Choosing N-representability conditions beyond P, Q and G: 10 electrons in 8 orbitals of vinyl acetate with its O3–C4–C5–H10 dihedral at 30°

Vinyl acetate (C₄H₆O₂, SMILES C=COC(C)=O, with its heavy atoms numbered from the left), turned about its C4–C5 bond so that the dihedral O3–C4–C5–H10 is 30° (from 59°). Bond lengths in Å: O3–C4 1.35; C4–C5 1.50; C4–O6 1.20. We keep 10 electrons in 8 atom-centred combinations of RHF/6-31G orbitals, and freeze the other 36. They are 1 = sp(O3→C4), 2 = sp(C4→O3), 3 = sp(C4→C5), 4 = sp(C5→C4), 5 = sp(O3), 6 = p(O3), 7 = p(C4), 8 = p(O6).

H = Σ h_pq E_pq + ½ Σ (pq|rs)(E_pq E_rs − δ_qr E_ps), where E_pq = a_p†a_q + b_p†b_q, and a and b annihilate up and down electrons. Our bounds are for this finite model, defined by these rounded integrals, with h_pq = h_qp, (pq|rs) = (qp|rs) = (rs|pq) and all others zero. Repulsion integrals under 6 were replaced by their mean field. All energies are in millihartree.
h11 = −5674, h22 = −4503, h33 = −4183, h44 = −3108, h55 = −5138, h66 = −4957, h77 = −4026, h88 = −3132, h12 = −562, h13 = 12, h14 = −40, h15 = −313, h17 = −1, h18 = 1, h23 = −230, h24 = −93, h25 = −60, h26 = −1, h28 = −1, h34 = −488, h35 = −34, h38 = 1, h45 = −37, h47 = 1, h57 = 1, h67 = −80, h68 = −19, h78 = −107
(11|11) = 1061, (11|22) = 554, (11|33) = 401, (11|44) = 270, (11|55) = 734, (11|66) = 779, (11|77) = 406, (11|88) = 258, (22|22) = 790, (22|33) = 646, (22|44) = 360, (22|55) = 397, (22|66) = 425, (22|77) = 625, (22|88) = 368, (33|33) = 848, (33|44) = 499, (33|55) = 320, (33|66) = 328, (33|77) = 641, (33|88) = 350, (44|44) = 768, (44|55) = 246, (44|66) = 239, (44|77) = 377, (44|88) = 244, (55|55) = 896, (55|66) = 717, (55|77) = 316, (55|88) = 206, (66|66) = 776, (66|77) = 339, (66|88) = 223, (77|77) = 650, (77|88) = 371, (88|88) = 811
(12|12) = 17, (15|15) = 59, (16|16) = 78, (23|23) = 60, (25|25) = 11, (27|27) = 66, (34|34) = 14, (37|37) = 77, (56|56) = 85
(11|12) = 12, (11|13) = −35, (11|15) = 54, (11|23) = 35, (11|24) = 12, (11|45) = 9, (11|68) = 9, (11|78) = −8, (22|12) = 34, (22|15) = 26, (22|23) = 24, (22|24) = 19, (22|25) = −48, (22|78) = −13, (33|13) = 18, (33|15) = 26, (33|23) = 15, (33|25) = −30, (33|34) = 23, (33|35) = −18, (33|67) = −10, (33|78) = −14, (44|13) = 10, (44|15) = 17, (44|23) = 11, (44|24) = −31, (44|25) = −6, (44|34) = 16, (44|35) = −9, (44|45) = −6, (44|78) = −8, (55|12) = −13, (55|13) = −24, (55|14) = 6, (55|15) = 27, (55|23) = 33, (55|24) = 6, (55|25) = 33, (55|45) = 12, (55|67) = −12, (55|68) = 7, (55|78) = −6, (66|13) = −26, (66|15) = 25, (66|23) = 27, (66|24) = 8, (66|25) = 16, (66|45) = 7, (66|67) = −9, (66|68) = 8, (66|78) = −6, (77|12) = 10, (77|13) = 9, (77|15) = 20, (77|23) = 9, (77|24) = 10, (77|25) = −35, (77|35) = −9, (77|67) = −6, (77|78) = −7, (88|12) = −11, (88|13) = 13, (88|14) = −7, (88|23) = −40, (88|24) = 19, (88|25) = −20, (88|34) = −6, (88|68) = 9, (88|78) = −14
(12|23) = 7, (15|23) = 10, (15|25) = −6, (16|26) = 7, (16|27) = 18, (16|37) = 8, (16|56) = 41, (26|27) = 10, (26|56) = 9, (27|37) = 34, (27|56) = 10, (27|57) = −9, (37|56) = 7, (37|57) = −7

How cheaply can we bound the energy E of the lowest singlet to within 0.2? The variational 2-RDM (two-electron reduced density matrix) lower bound, or bootstrap, is a semidefinite program. Its unknowns are the one- and two-body moments (expectation values), and it minimizes ⟨H⟩ under conditions that the true state meets. The moments that it finds, the minimizer, need not be those of any state. They can be taken real, and averaged over spin rotations. We start with the sum rules ⟨N⟩ = 10, ⟨E_pq N⟩ = 10⟨E_pq⟩ and ⟨S²⟩ = 0, and with ⟨O†O⟩ ≥ 0 for every O that removes two electrons (the P condition), adds two (Q) or moves one (G). At each step we try further conditions, going on to larger ones, up to a limit, if none gains much. We shortlist them by their results, and from that list keep the cheapest that meets the target, or else the cheapest that gains at least nine tenths as much as the best.

For orbital 1, say, α1 = a1†a1, β1 = b1†b1, α1′ = 1 − α1, n1 = E11, m1 = 2 − n1, q1 = n1 − 1, S1 is its spin, and z1 and s1 project on zero and single occupation. A configuration lists the number of electrons in each orbital. The upper bound comes from a trial state, here the lowest singlet eigenvector, at −27368.362. Its main configurations, with their weights rounded down, are 11112211 15.2%, 20112211 10.1%, 11112202 10.0%, 20112202 6.1%, 11202211 5.6%, 11022211 5.3%. Numbers are computed in floating point unless they are called proved. Proved bounds are rounded outwards. Unproved energies and gains can be off by 1 in their last digit, as we round them so that they add up. Working uses the printed numbers, an expectation value given without working uses the unrounded moments, and a 0 may be a small number rounded.

Step 1. P, Q and G give −27374.040, which leaves a gap of 5.678. We show a few of the moments, rounded, in units of 10⁻⁴. We mostly pick ones that differ a lot from the trial state's, or that a test below depends on.
moment | meaning | trial state | minimizer
S1·S7 | spin correlation of sp(O3→C4) and p(C4) | −107 | −153
S2·S7 | spin correlation of sp(C4→O3) and p(C4) | 100 | 142
S3·S4 | spin correlation of sp(C4→C5) and sp(C5→C4) | −4298 | −4376
S3·S7 | spin correlation of sp(C4→C5) and p(C4) | 153 | 197
E32 | an electron from sp(C4→O3) to sp(C4→C5) | 384 | 386
E41E34 | electrons from sp(O3→C4) to sp(C5→C4) and from sp(C5→C4) to sp(C4→C5) | −545 | −622
E72E73 | electrons from sp(C4→O3) to p(C4) and from sp(C4→C5) to p(C4) | −33 | −114
Against the trial state, the minimizer changes the terms of H that move no electrons by −6.60. Among the others, it saves most on moving an electron from sp(C4→O3) to sp(C4→C5) (−1.51), then two electrons from sp(C4→O3) and sp(C4→C5) to p(C4) (−0.55), then a pair from sp(C4→O3) to sp(C4→C5) (−0.48).

Erdahl's T1 condition is ⟨O†O + OO†⟩ ≥ 0 for any sum O of products of three annihilators. The three-body terms cancel. T2 is like T1, but for products of a creator followed by two annihilators. The negative eigenvalues of the whole T1 matrix, over spin orbitals, add up to −900 in those units, with most weight on products of the orbitals 347 (7%), 348 (6%), 234 (5%) and 123 (5%). Those of T2 add up to −5383, led by 7†34 (2%), 8†34 (2%), 2†34 (2%) and 3†34 (2%).

To find the numbered tests, we scan thousands of simple inequalities at the minimizer, and pick a few that it breaks, favouring short ones with a large estimated gain. For contrast, we sometimes add one that it meets.

(1) This tests the amplitude for moving an electron from sp(O3→C4) to sp(C4→C5) with the T1 operators u = a1a2a4 and v = a2a3a4, writing (u,v) for ⟨u†v + vu†⟩.
(u,u) = ⟨α1α2α4 + α1′α2′α4′⟩ = ⟨¼ + ¼ q1q2 + ¼ q1q4 + ¼ q2q4 + ⅓ S1·S2 + ⅓ S1·S4 + ⅓ S2·S4⟩ = 2500 + ¼(−4679) + ¼(−252) + ¼(257) + ⅓(−3953) + ⅓(84) + ⅓(−95) ≈ 10.2
(v,v) = ⟨α2α3α4 + α2′α3′α4′⟩ = ⟨¼ + ¼ q2q3 + ¼ q2q4 + ¼ q3q4 + ⅓ S2·S3 + ⅓ S2·S4 + ⅓ S3·S4⟩ = 2500 + ¼(−285) + ¼(257) + ¼(−4114) + ⅓(95) + ⅓(−95) + ⅓(−4376) ≈ 5.8
(u,v) = ⟨a3†a1 − a3†a1α2 − a3†a1α4⟩ = ⟨⅙ E31 − ⅙ E31q2 − ⅙ E31q4 + ⅙ E21E32 + ⅙ E41E34⟩ = ⅙(171) − ⅙(−221) − ⅙(102) + ⅙(256) + ⅙(−622) ≈ −12.7
For O = u + v, (O,O) = 10.2 + 5.8 + 2(−12.7) = −9.4, which is impossible. The trial state gives 12.9. Mixing in 9.4/22.3 ≈ 42% of the trial state would repair it, so alone it can close at most that much of the gap.

(2) This tests the amplitude for moving an electron from sp(O3) to sp(C5→C4) with the T2 operators u = b3†a3a4, v = b3†a3a5 and w = b7†a4a7.
(u,u) = ⟨α3β3′α4 + α3′β3α4′⟩ = ⟨½ s3 + ⅔ S3·S4⟩ = ½(5846) + ⅔(−4376) ≈ 5.7
(v,v) = ⟨α3β3′α5 + α3′β3α5′⟩ = ⟨½ s3 + ⅔ S3·S5⟩ = ½(5846) + ⅔(−8) ≈ 2918
(w,w) = ⟨α4α7β7′ + α4′α7′β7⟩ = ⟨½ s7 + ⅔ S4·S7⟩ = ½(5842) + ⅔(−200) ≈ 2788
(u,v) = ⟨a4†a5α3 − a4†a5β3⟩ = ⟨−⅙ E45 − ⅙ E45q3 − ⅓ E35E43⟩ = −⅙(−522) − ⅙(−293) − ⅓(761) ≈ −118
(u,w) = ⟨a3†b7†b3a7⟩ = ⟨−⅔ S3·S7⟩ = −⅔(197) ≈ −131
(v,w) = 0
For O = 20u + v + w, (O,O) = 400(5.7) + 2918 + 2788 + 40(−118) + 40(−131) + 2(0) = −1974, which is impossible. The trial state gives 3550.

T2′ extends T2 by letting each of its two squares add its own single annihilators, on any of the same orbitals, to O. Braces limit O to some orbitals. Three sets in braces give the orbitals for each of O's three factors. Doublet or quartet limits O to that spin. We can ask that a few orbitals have a positive reduced density matrix, with only the electron numbers and spins that the other orbitals can complete. Its higher moments are new unknowns, shared with any other condition on those orbitals.
A condition's cost is its number of Lagrange multipliers: one for an equation or inequality, and r(r + 1)/2 for each spin block with r rows, which makes 6304 for P, Q and G. Its least eigenvalue is that of its matrix at the current minimizer, in the moments' units, with a row for each distinct product of operators. Its gain is the rise in the bound when we add it and solve again. A density matrix has a row for each allowed state. Higher moments are chosen to make the least eigenvalue as large as possible, even where kept conditions share them.
To search for good orbitals for a type of condition, we estimate the gains of many choices, solve with up to three of the most promising, and list the best. Other candidates may just take the orbitals of a numbered test. In all we solve with 18 conditions, and list 11.
condition | cost | least eigenvalue | gain
(1) alone | 1 | – | 0.043
(2) with any coefficients | 6 | −5.4 | 0.155
T1 on {2,3,4} | 37 | −5.7 | 0.049
density matrix of {3,4,7} | 105 | −0.77 | 0.284
T1 on {1,2,3,4} | 220 | −19 | 0.565
density matrices of {1,2,4}, {1,3,4}, {3,4,7} and {3,4,8} | 420 | −1.5 | 0.829
T2 on {3,4,7} | 423 | −7.9 | 0.119
doublet T2 on {6,7,8}†{1,4}{3,4,5} | 561 | −20 | 0.551
T2′ on {1,2,3,4}†{2}{1,3,4} | 606 | −12 | 0.229
T1 on {1,2,3,4,5} | 875 | −20 | 0.976
quartet T2 on {1,3,4,7,8}†{1,3,4,8}{2,3,4,8} | 1275 | −17 | 0.831
We keep T1 on {1,2,3,4,5}, and the gap falls to 4.702.

Step 2.
moment | meaning | trial state | minimizer
q7 | excess electrons in p(C4) | −2229 | −2199
S1·S7 | spin correlation of sp(O3→C4) and p(C4) | −107 | −139
S3·S7 | spin correlation of sp(C4→C5) and p(C4) | 153 | 188
S6·S7 | spin correlation of p(O3) and p(C4) | −672 | −700
E32 | an electron from sp(C4→O3) to sp(C4→C5) | 384 | 392

The negative eigenvalues of T1 add up to −655, led by 347 (8%), 348 (7%), 346 (5%) and 278 (4%). Those of T2 add up to −4325, led by 8†34 (2%), 7†34 (2%), 8†78 (2%) and 6†78 (2%).

(3) This tests the amplitude for moving an electron from p(O3) to p(O6) with the T2 operators u = b6†a7a8, v = b8†a7a8 and w = b6†a6a7.
(u,u) = ⟨β6′α7α8 + β6α7′α8′⟩ = ⟨¼ − ¼ q7 − ¼ q8 + ¼ m6q7 + ¼ m6q8 + ¼ q7q8 + ⅓ S6·S7 + ⅓ S6·S8 + ⅓ S7·S8⟩ = 9
(v,v) = ⟨α7α8β8′ + α7′α8′β8⟩ = ⟨½ s8 + ⅔ S7·S8⟩ = 317
(w,w) = ⟨α6β6′α7 + α6′β6α7′⟩ = ⟨½ m6 − z6 + ⅔ S6·S7⟩ = 309
(u,v) = ⟨b8†b6 − b8†b6α7 − b8†b6α8⟩ = ⟨⅙ E86 − ½ E86n8 − ⅓ E86q7 − ⅙ E76E87⟩ = 70
(u,w) = ⟨a8†a6 − a8†a6β6′ − a8†a6α7⟩ = ⟨⅓ E86 − ½ E86m6 − ⅙ E86q7 + ⅙ E76E87⟩ = 65
(v,w) = ⟨a6†b8†b6a8⟩ = ⟨−⅔ S6·S8⟩ = 312
For O = 5u − 2v + w, (O,O) = 25(9) + 4(317) + 309 − 20(70) + 10(65) − 4(312) = −196, which is impossible. The trial state gives 178.

Three-positivity is ⟨O†O⟩ ≥ 0 for every O with terms of degree one and three, with the three-body moments as new unknowns.
We solve with 19 conditions, and list 10.
condition | cost | least eigenvalue | gain
T1 on {3,4,7,8} | 220 | −13 | 0.089
T2 on {6,7,8} | 423 | −8.6 | 0.089
doublet T2 on {1,3,4,5}†{3,4}{7,8} | 528 | −19 | 0.230
three-positivity on {3,4,7} | 1094 | −6.6 | 0.128
quartet T2 on {1,3,4,7,8}†{1,3,4,8}{2,3,4,8} | 1275 | −12 | 0.470
T1 on {3,8}{6,7,8}{2,3,4,5,6,7} | 1516 | −19 | 0.762
T2 on {3,4,7,8} | 2380 | −19 | 0.226
T1 on {2,3,4,6,7,8} | 2695 | −22 | 0.610
T2 on {1,3,4,6,7,8}†{3,7,8}{4,7,8} | 4236 | −23 | 0.492
T1 on {3,7}{1,3,4,5,8}{2,3,4,5,6,7,8} | 4336 | −23 | 1.364
We keep T1 on {3,7}{1,3,4,5,8}{2,3,4,5,6,7,8}, and the gap falls to 3.338.

Step 3.
moment | meaning | trial state | minimizer
S1·S7 | spin correlation of sp(O3→C4) and p(C4) | −107 | −147
S1·S8 | spin correlation of sp(O3→C4) and p(O6) | 73 | 111
S4·S6 | spin correlation of sp(C5→C4) and p(O3) | 17 | 50
E32 | an electron from sp(C4→O3) to sp(C4→C5) | 384 | 390
E76 | an electron from p(O3) to p(C4) | 4220 | 4248

The negative eigenvalues of T1 add up to −306, led by 128 (6%), 677 (5%), 178 (4%) and 278 (4%). Those of T2 add up to −2480, led by 8†67 (2%), 6†78 (2%), 8†78 (2%) and 7†12 (1%).

(4) An odd number of electrons in p(O3) and p(O6) leaves a net spin. With Y = m6 − 2 q7 − q8 and T = S6 + S8, Y + 2Tz is odd, so its square is at least 1, and averaging over rotations gives 3Y² + 4T² ≥ 3.
⟨Y²⟩ = ⟨5 + m6 + 2 z6 − 4 s7 − s8 − 4 m6q7 − 2 m6q8 + 4 q7q8⟩ = 50000 + 1591 + 2(19) − 4(5824) − 5521 − 4(657) − 2(945) + 4(−3521) = 4210
⟨T²⟩ = ⟨¾ s6 + ¾ s8 + 2 S6·S8⟩ = ¾(1553) + ¾(5521) + 2(−474) = 4357.5
⟨3Y² + 4T² − 3⟩ = 3(4210) + 4(4357.5) − 30000 = 60, so it holds. The trial state gives 110.

We solve with 16 conditions, and list 12.
condition | cost | least eigenvalue | gain
(4) for every choice of orbitals | 168 | – | 0.000
T2 on {6,7,8} | 423 | −7.1 | 0.071
T1 on {2,3,6,7,8} | 875 | −7.0 | 0.045
density matrix of {1,2,3,4} | 902 | −0.20 | 0.422
T1 on {3,8}{6,7,8}{2,3,4,5,6,7} | 1516 | −2.6 | 0.011
density matrices of {1,2,3,4} and {4,6,7,8} | 1804 | −0.22 | 0.547
T1 on {1,2,3,5,6,7,8} | 6958 | −12 | 0.548
T2 on {1,2,6,7,8}†{2,6,7,8}{1,2,6,7,8} | 8535 | −13 | 0.191
T2 on {1,2,3,4,5} | 9150 | −7.1 | 0.222
T2′ on {2,3,4,7,8} | 10455 | −13 | 0.582
all of T1 | 15792 | −18 | 1.548
quartet T2 | 25200 | −18 | 1.866
The last addition has cut the gain of T1 on {3,8}{6,7,8}{2,3,4,5,6,7} from 0.762 to 0.011. We keep quartet T2, and the gap falls to 1.472.

Step 4.
moment | meaning | trial state | minimizer
S1·S3 | spin correlation of sp(O3→C4) and sp(C4→C5) | −66 | −81
S1·S4 | spin correlation of sp(O3→C4) and sp(C5→C4) | 53 | 68
S2·S3 | spin correlation of sp(C4→O3) and sp(C4→C5) | 60 | 76
S2·S4 | spin correlation of sp(C4→O3) and sp(C5→C4) | −67 | −84
E76 | an electron from p(O3) to p(C4) | 4220 | 4227
Against the trial state, the minimizer changes the terms of H that move no electrons by −1.89. Among the others, it saves most on moving an electron from sp(C4→O3) to sp(C4→C5) (−0.54), then an electron from p(O3) to p(C4) (−0.24), then an electron from sp(O3) to sp(O3→C4) (−0.19).

The negative eigenvalues of T1 add up to −65, led by 378 (10%), 478 (6%), 278 (6%) and 388 (5%). Those of T2 add up to −287, led by 8†78 (3%), 4†34 (2%), 3†34 (2%) and 2†34 (2%).

condition | cost | least eigenvalue | gain
doublet T2 on {1,2,3,4,7,8}†{4,7,8}{1,3,7,8} | 7260 | −0.41 | 0.001
all of T1 | 15792 | −6.4 | 0.403
T2′ on {1,2,3,4,5,6,7,8}†{3,6,7,8}{3,4,6,7,8} | 24976 | −3.7 | 0.103
T2 on {1,2,3,4,5,7} | 27531 | −3.6 | 0.105
doublet T2 on {1,2,3,4,6,7,8}†{1,2,3,4,7,8}{1,2,3,4,6,7,8} | 56616 | −5.0 | 0.280
We keep all of T1, and the gap falls to 1.069.

Step 5.
moment | meaning | trial state | minimizer
S1·S4 | spin correlation of sp(O3→C4) and sp(C5→C4) | 53 | 61
S2·S3 | spin correlation of sp(C4→O3) and sp(C4→C5) | 60 | 68
S2·S4 | spin correlation of sp(C4→O3) and sp(C5→C4) | −67 | −76
E32 | an electron from sp(C4→O3) to sp(C4→C5) | 384 | 387
E76 | an electron from p(O3) to p(C4) | 4220 | 4229

The negative eigenvalues of T2 add up to −176, led by 8†78 (3%), 4†34 (2%), 8†77 (2%) and 1†12 (2%).

We solve with 6 conditions, and list 4.
condition | cost | least eigenvalue | gain
density matrix of {1,2,3,4} | 902 | −0.05 | 0.039
three-positivity on {1,2,3,4} | 5732 | −0.40 | 0.009
T2 on {1,2,3,4,5} | 9150 | −0.46 | 0.002
doublet T2 on {1,2,3,4,6,7,8}†{1,2,3,4,7,8}{1,2,3,4,6,7,8} | 56616 | −3.9 | 0.114
We keep doublet T2 on {1,2,3,4,6,7,8}†{1,2,3,4,7,8}{1,2,3,4,6,7,8}, and the gap falls to 0.955.

Step 6.
moment | meaning | trial state | minimizer
S1·S4 | spin correlation of sp(O3→C4) and sp(C5→C4) | 53 | 60
S2·S3 | spin correlation of sp(C4→O3) and sp(C4→C5) | 60 | 67
S2·S4 | spin correlation of sp(C4→O3) and sp(C5→C4) | −67 | −74
E15 | an electron from sp(O3) to sp(O3→C4) | 18 | 23
E32 | an electron from sp(C4→O3) to sp(C4→C5) | 384 | 385

The negative eigenvalues of T2 add up to −95, led by 4†34 (3%), 8†78 (2%), 3†34 (2%) and 2†12 (2%).

We solve with 3 conditions, and list 2.
condition | cost | least eigenvalue | gain
density matrix of {1,2,3,4} | 902 | −0.02 | 0.023
T2′ on {2,3,4,5,6,7,8}†{1,2,4,7}{1,2,3,4,7,8} | 33771 | −3.0 | 0.292
We keep T2′ on {2,3,4,5,6,7,8}†{1,2,4,7}{1,2,3,4,7,8}, and the gap falls to 0.663.

In one more step we solve with 3 conditions, but the one that we would keep narrows the gap by only 4%. We stop without it.

These six additions cost 136590, and fall short of the target. Leaving out each addition in turn would lose 0.000, 0.000, 0.131, 0.111, 0.031 and 0.292. For comparison, P, Q and G would leave 1.790 with all of T1 at a cost of 15792, or 0.103 with all of T2′ at a cost of 164856.

For the conditions that we kept, the Lagrange multipliers write H as a constant plus terms with nonnegative expectation values (a sum-of-squares certificate, too long to print). Rounding them and the trial state, checking in exact arithmetic and rounding the result outwards proves −27369.026 ≤ E ≤ −27368.361.
Evaluating the certificate in the trial state shows where the remaining gap is, rounded so as to add up: 0.005 in P, 0.041 in Q, 0.135 in G, 0.121 in quartet T2, 0.113 in all of T1, 0.057 in doublet T2 on {1,2,3,4,6,7,8}†{1,2,3,4,7,8}{1,2,3,4,6,7,8} and 0.191 in T2′ on {2,3,4,5,6,7,8}†{1,2,4,7}{1,2,3,4,7,8}. The other conditions have under 0.001 each.